Weighted Anderson clusters for a spin-1 Heisenberg strip with four sites, one triangle and one square per cell

Each cell n ∈ ℤ has spins aₙ, bₙ, cₙ and dₙ of length 1 (ħ = 1), and

H = Σₙ [aₙ·bₙ + aₙ·cₙ + aₙ·aₙ₊₁ + bₙ·cₙ + cₙ·dₙ + dₙ·aₙ₊₁].

Bound the ground-state energy per cell, e, by sharing each coupling among its copies in a finite cluster, equally and then optimally.

Gaps come from the printed, rounded bounds.

If the translates of K add up to H, then e is at least K's lowest level. All bounds are verified and rounded outwards. On the consecutive sites a₁, b₁, c₁, d₁, a₂ (written a₁…a₂), equal shares give

K = a₁·b₁ + a₁·c₁ + a₁·a₂ + b₁·c₁ + c₁·d₁ + d₁·a₂.

The lowest sectors of K begin at −6.6201 for total spin 0 (6 multiplets), −6.294 for 1 (15), −4.769 for 2 (15) and −2.209 for 3 (10). The lowest is a root of λ³ + 9λ² + 15λ − 5. So e ≥ −6.621.

On a₁…b₂, equal shares give

K = (1/2) (a₁·b₁ + a₂·b₂) + a₁·c₁ + a₁·a₂ + b₁·c₁ + c₁·d₁ + d₁·a₂.

The lowest sectors of K begin at −6.313 for total spin 0 (15 multiplets), −6.638 for 1 (36), −6.8184 for 2 (40) and −4.936 for 3 (29). So e ≥ −6.819.

The lowest multiplet has ⟨a₁·b₁⟩ = 0.84 and ⟨a₂·b₂⟩ = −1.03. To first order, moving part of a positive coupling to a copy with a higher mean raises the level. Optimizing and rounding gives

K = 0.75 a₁·b₁ + 0.25 a₂·b₂ + a₁·c₁ + a₁·a₂ + b₁·c₁ + c₁·d₁ + d₁·a₂.

The lowest sectors of K begin at −6.299 for total spin 0, −6.5173 for 1, −6.415 for 2 and −4.763 for 3. So e ≥ −6.518.

Matrix-product states of bond dimension χ give e ≤ −5.428 (χ = 2), −5.691 (χ = 4), −5.744 (χ = 8), −5.766 (χ = 16), −5.772 (χ = 32) and −5.774 (χ = 48). For 5 of the 10 clusters tried, picked by their results, the table has the lower bound with equal shares, that level's total spin, and the bound with optimized shares. A gap is the distance to −5.774 as a fraction of |e| ≈ 5.774.

cluster | spins | states | equal shares | total spin | gap | optimized | gap | time
a₁…a₂ | 5 | 243 | −6.621 | 0 | 15% | −6.621 | 15% | 0.02 s
d₁…a₃ | 6 | 729 | −6.251 | 1 | 8.3% | −6.232 | 7.9% | 0.05 s
a₁…c₂ | 7 | 2187 | −6.374 | 1 | 10% | −6.229 | 7.9% | 0.1 s
a₁…d₂ | 8 | 6561 | −6.398 | 1 | 11% | −6.164 | 6.8% | 0.2 s
a₁…a₃ | 9 | 19683 | −6.126 | 1 | 6.1% | −5.924 | 2.6% | 0.7 s

So −5.924 ≤ e ≤ −5.774. The lower bound comes from the row a₁…a₃, whose shares are listed below. On a₁…c₂ optimizing gains 0.145. With the rest kept equal, reweighting aₙ·bₙ alone recovers 1% of the unrounded gain; aₙ·cₙ alone, 21%; bₙ·cₙ alone, 86% (separate gains need not add up).

On a₁…a₃, the rounded shares below, listed from left to right, prove e ≥ −5.924. At the optimum, some state of the lowest level gives all copies of a term one mean. The means are uncertified.

term | copies' means at equal shares | new shares | common mean at the optimum | trial state
aₙ·bₙ | −0.95, −0.37 | 0.18, 0.82 | −0.530 | −0.595
aₙ·cₙ | −0.77, −0.62 | 0.14, 0.86 | −0.609 | −0.587
aₙ·aₙ₊₁ | −1.10, −1.16 | 0.52, 0.48 | −1.087 | −1.005
bₙ·cₙ | −0.71, −1.15 | 0.35, 0.65 | −1.057 | −1.006
cₙ·dₙ | −1.42, −1.30 | 0.5, 0.5 | −1.343 | −1.350
dₙ·aₙ₊₁ | −1.18, −1.52 | 0.9, 0.1 | −1.296 | −1.231

With coupling J on dₙ·aₙ₊₁, the cluster a₁…b₂ has these rounded best shares. The upper bounds use χ ≤ 16.

J | equal-share bound | shares of aₙ·bₙ | e ≥ | e ≤
0.25 | −5.919 | 1, 0 | −5.554 | −4.999
0.5 | −6.184 | 0.9, 0.1 | −5.816 | −5.211
1.5 | −7.539 | 0.75, 0.25 | −7.277 | −6.423
2 | −8.314 | 0.75, 0.25 | −8.090 | −7.142